Bounds on the lowest ²Σ⁺ and ⁴Σ⁺ levels of HeH₄³⁺ (line, R = 2 bohr)

Three electrons move in the continuum around fixed nuclei: He, H(1), H(2), H(3) and H(4) lie on a line in that order, with spacing R, where R = 2. In atomic units Ĥ = h₁ + h₂ + h₃ + 1/r₁₂ + 1/r₁₃ + 1/r₂₃, with h = −∇²/2 − 2/r_He − 1/r_H(1) − 1/r_H(2) − 1/r_H(3) − 1/r_H(4). Energies omit the nuclear repulsion, 3·1/2 + 2/2 + 2·1/4 + 2/4 + 1/6 + 2/6 + 2/8 = 4.25. The point group is C∞v, of whose rotations about the z axis only multiples of 45° are used to sort the states. In each of the sectors ²Σ⁺ (totally symmetric) and ⁴Σ⁺, the levels are E₀ ≤ E₁ ≤ …, with each multiplet counted once. Enclose E₀.

Bounds are rounded outwards (lower ones and ρ down, upper ones up). Percentage gaps come from the printed numbers.

The simplest bound unites the centres. With the hydrogen-like g_A = −∇²/2 − 6/r_A, h = (1/3)g_He + (1/6)g_H(1) + (1/6)g_H(2) + (1/6)g_H(3) + (1/6)g_H(4), so dropping the repulsion and filling each g's shells gives at least −40.5 for doublets (1s² 2s) and −27 for quartets (1s 2s 2p). The states of h below −0.85 are counted by the eigenvalues above 1 of its Birman–Schwinger kernel. Expanding that in 1925 Sturmians, with a bound on the rest, shows that eigenvalue number 24 is at most 0.982, so there are only 23: 9×σ + 5×π + 2×δ. Gaussian orbitals |i⟩ approximate those, and 5×σ + 3×π more allow for correlation. Bounds on their residuals prove h ≥ Σ eᵢ|i⟩⟨i| − 0.85(1 − P), where P projects on all 34. These are the main ones used below, with their radius about the centre of charge, their mean inverse distance from each kind of centre (which shows where they sit) and their e:

orbital | √⟨r²⟩ | ⟨1/r_He⟩ | ⟨1/r_H(1)⟩ | ⟨1/r_H(2)⟩ | ⟨1/r_H(3)⟩ | ⟨1/r_H(4)⟩ | e
1σ | 3.31 | 1.93 | 0.56 | 0.26 | 0.17 | 0.13 | −3.0724
2σ | 1.76 | 0.40 | 0.82 | 0.85 | 0.43 | 0.23 | −2.3437
3σ | 2.65 | 0.35 | 0.62 | 0.54 | 0.78 | 0.38 | −2.0834
4σ | 3.18 | 0.31 | 0.48 | 0.67 | 0.59 | 0.57 | −1.7794
1π | 2.9 | 0.44 | 0.51 | 0.38 | 0.24 | 0.16 | −1.5385
5σ | 4.1 | 0.23 | 0.30 | 0.42 | 0.61 | 0.81 | −1.3969
1δ | 3.6 | 0.27 | 0.33 | 0.31 | 0.23 | 0.17 | −1.0488

Without repulsion a configuration has its bare energy, the sum of its e. Bazley's projection restores part of the repulsion: by Cauchy–Schwarz, 1/r₁₂ is at least the operator that is (Q r₁₂ Q)⁻¹ on a set Q of orbital pairs and 0 elsewhere. One use of it is to split Ĥ into pairs, as half the sum of hᵢ + hⱼ + 2/rᵢⱼ. Each term is then above −4.892 (³Σ⁺) as a triplet and −4.895 (¹Σ⁺) as a singlet. That gives (3/4)(−4.892 − 4.895) ≥ −7.341 for doublets, which have on average 3/2 pairs of each kind, and (3/2)(−4.892) ≥ −7.338 for quartets, whose three pairs are all triplets. With the three projected repulsions kept together, a state with an electron outside P is only known to lie above the other two electrons' bound plus that electron's −0.85. That is a ceiling on the bounds, at −5.227 − 0.85 = −6.077 for doublets and −5.122 − 0.85 = −5.972 for quartets. With all pairs in Q, the sectors with the lowest bounds are:

sector | lowest configuration | bare | configurations | E₀ ≥
²Σ⁺ | (1σ)² 2σ | −3.0724 − 3.0724 − 2.3437 = −8.4885 | 1990 | −6.994
²Π | (1σ)² 1π | −3.0724 − 3.0724 − 1.5385 = −7.6833 | 2592 | −6.182
²Δ | (1σ)² 1δ | −3.0724 − 3.0724 − 1.0488 = −7.1936 | 1554 | ceiling
²Σ⁻ | 1σ (1π)² | −3.0724 − 1.5385 − 1.5385 = −6.1494 | 1080 | ceiling
⁴Σ⁺ | 1σ 2σ 3σ | −3.0724 − 2.3437 − 2.0834 = −7.4995 | 826 | −6.615
⁴Π | 1σ 2σ 1π | −3.0724 − 2.3437 − 1.5385 = −6.9546 | 1208 | −6.010
⁴Δ | 1σ 2σ 1δ | −3.0724 − 2.3437 − 1.0488 = −6.4649 | 704 | ceiling
⁴Σ⁻ | 1σ (1π)² | −3.0724 − 1.5385 − 1.5385 = −6.1494 | 602 | ceiling

The next bare energies in ²Σ⁺ are (1σ)² 3σ at −8.2282, (1σ)² 4σ at −7.9242 and 1σ (2σ)² at −7.7598. The next bare energies in ⁴Σ⁺ are 1σ 2σ 4σ at −7.1955, 1σ 3σ 4σ at −6.9352 and 1σ 2σ 5σ at −6.8130. With Q limited to pairs of the lowest orbitals (38 s in all), the ceiling and the first two levels' bounds are:

orbitals | ²Σ⁺ ceiling | E₀ ≥ | E₁ ≥ | ⁴Σ⁺ ceiling | E₀ ≥ | E₁ ≥
2 | −6.139 | −7.373 | −7.240 | −6.006 | −7.208 | −6.936
3 | −6.137 | −7.075 | −7.067 | −5.977 | −6.907 | −6.664
4 | −6.135 | −7.070 | −6.798 | −5.976 | −6.637 | −6.523
7 | −6.133 | −7.068 | −6.792 | −5.976 | −6.630 | −6.413
11 | −6.118 | −7.051 | −6.776 | −5.975 | −6.627 | −6.325
23 | −6.114 | −7.045 | −6.769 | −5.974 | −6.623 | −6.313
28 | −6.103 | −7.032 | −6.756 | −5.973 | −6.619 | −6.304
34 | −6.077 | −6.994 | −6.718 | −5.972 | −6.615 | −6.299

For a normalized ψ of K symmetrized correlated Gaussians, λ = ⟨Ĥ⟩ is an upper bound and r = (Ĥ − λ)ψ is the residual. If λ < ρ ≤ E₁, then (Ĥ − E₀)(Ĥ − ρ) ≥ 0, which gives Temple's E₀ ≥ λ − ‖r‖²/(ρ − λ). Even with half its kinetic energy, h is certified to stay above −6.7. So with T the electrons' kinetic energy and any s > 0, Ĥ + c ≥ (T + s)/2 for c = 20.1 + s/2. Dividing the product by Ĥ + c discounts the residual's short wavelengths, and gives the weighted bound E₀ ≥ λ − μ(ρ + c)/(ρ − λ) for a certified μ ≥ 2⟨r|(T + s)⁻¹|r⟩. Both norms are rounded up far enough to cover the rounding of λ.

²Σ⁺ has ρ = −6.718, s = 5 and c = 22.6:

K | λ | ‖r‖² | μ | Temple's bound | weighted bound | seconds
4 | −6.732 | 5.94 | 0.185 | −431.1 | −216.602 | 0.1
8 | −6.824 | 4.88 | 0.115 | −52.9 | −24.055 | 0.3
16 | −6.877 | 3.50 | 0.0580 | −28.9 | −12.671 | 0.8
32 | −6.905 | 2.39 | 0.0255 | −19.7 | −9.071 | 1.9
64 | −6.917 | 1.67 | 0.0103 | −15.31 | −7.740 | 6.6
128 | −6.922 | 0.906 | 0.00316 | −11.37 | −7.169 | 24
256 | −6.9235 | 0.487 | 0.000806 | −9.30 | −6.9858 | 110

In the last row ρ − λ = 0.2055, so the weighted bound subtracts 0.000806·15.882/0.2055 ≤ 0.0623.

⁴Σ⁺ has ρ = −6.299, s = 5 and c = 22.6:

K | λ | ‖r‖² | μ | Temple's bound | weighted bound | seconds
4 | −6.408 | 5.45 | 0.180 | −56.5 | −33.328 | 0.1
8 | −6.511 | 3.93 | 0.0996 | −25.1 | −14.170 | 0.3
16 | −6.559 | 3.26 | 0.0555 | −19.1 | −10.039 | 0.9
32 | −6.586 | 1.97 | 0.0224 | −13.46 | −7.859 | 2.3
64 | −6.597 | 1.39 | 0.00862 | −11.27 | −7.069 | 8.7
128 | −6.601 | 0.772 | 0.00233 | −9.16 | −6.727 | 28
256 | −6.6024 | 0.395 | 0.000582 | −7.91 | −6.6337 | 110

In the last row ρ − λ = 0.3034, so the weighted bound subtracts 0.000582·16.301/0.3034 ≤ 0.0313.

Here are the lower bounds together. In brackets is each one's gap to the best upper bound, relative to the ionization energy (the ion's ground energy, from a separate trial function, less this level's upper bound: −5.187 + 6.923 = 1.736 for ²Σ⁺) and the mean electron repulsion (0.825 for ⁴Σ⁺).

method | ²Σ⁺ | ⁴Σ⁺
united centres | −40.5 (1934%) | −27 (2472%)
bare | −8.4885 (90%) | −7.4995 (109%)
pairs | −7.341 (24%) | −7.338 (89%)
Bazley, 34 orbitals | −6.994 (4.1%) | −6.615 (1.5%)
Temple | −9.30 (137%) | −7.91 (158%)
weighted | −6.9858 (3.6%) | −6.6337 (3.8%)
E₀ ∈ | [−6.9858, −6.9235] | [−6.615, −6.6024]

⁴Σ⁺ − ²Σ⁺ is in [0.3085, 0.3834], and the first row whose bound on ⁴Σ⁺ proves that order is "Bazley, 34 orbitals". Adding 4.25 for the centres puts ²Σ⁺ above −2.736, at least 0.611 above separated ground-state He + H + H⁺ + H⁺ + H⁺ (at most −(2 − 5/16)² − 1/2 ≤ −3.347, by a screened 1s² trial function). Adding 4.25 for the centres puts ⁴Σ⁺ above −2.365, at least 0.635 above separated ground-state He⁺ + H + H + H⁺ + H⁺ (−2 − 1/2 − 1/2 = −3). The lowest doublet is ²Σ⁺, as the same methods give ²Π ≥ −6.182 and at least −6.077 in every other sector. The lowest quartet is ⁴Σ⁺, as the same methods give ⁴Π ≥ −6.010 and at least −5.972 in every other sector. The last trial functions have these means, which are not bounds (Σ runs over the electrons or their pairs, and equivalent centres are averaged):

state | kinetic energy | r₁₂ | Σ1/rᵢⱼ | Σ1/r_He | Σ1/r_H(1) | Σ1/r_H(2) | Σ1/r_H(3) | Σ1/r_H(4)
²Σ⁺ | 3.364 | 3.97 | 1.259 | 3.298 | 1.621 | 1.351 | 1.271 | 0.708
⁴Σ⁺ | 3.397 | 4.46 | 0.825 | 2.550 | 1.717 | 1.525 | 1.507 | 0.976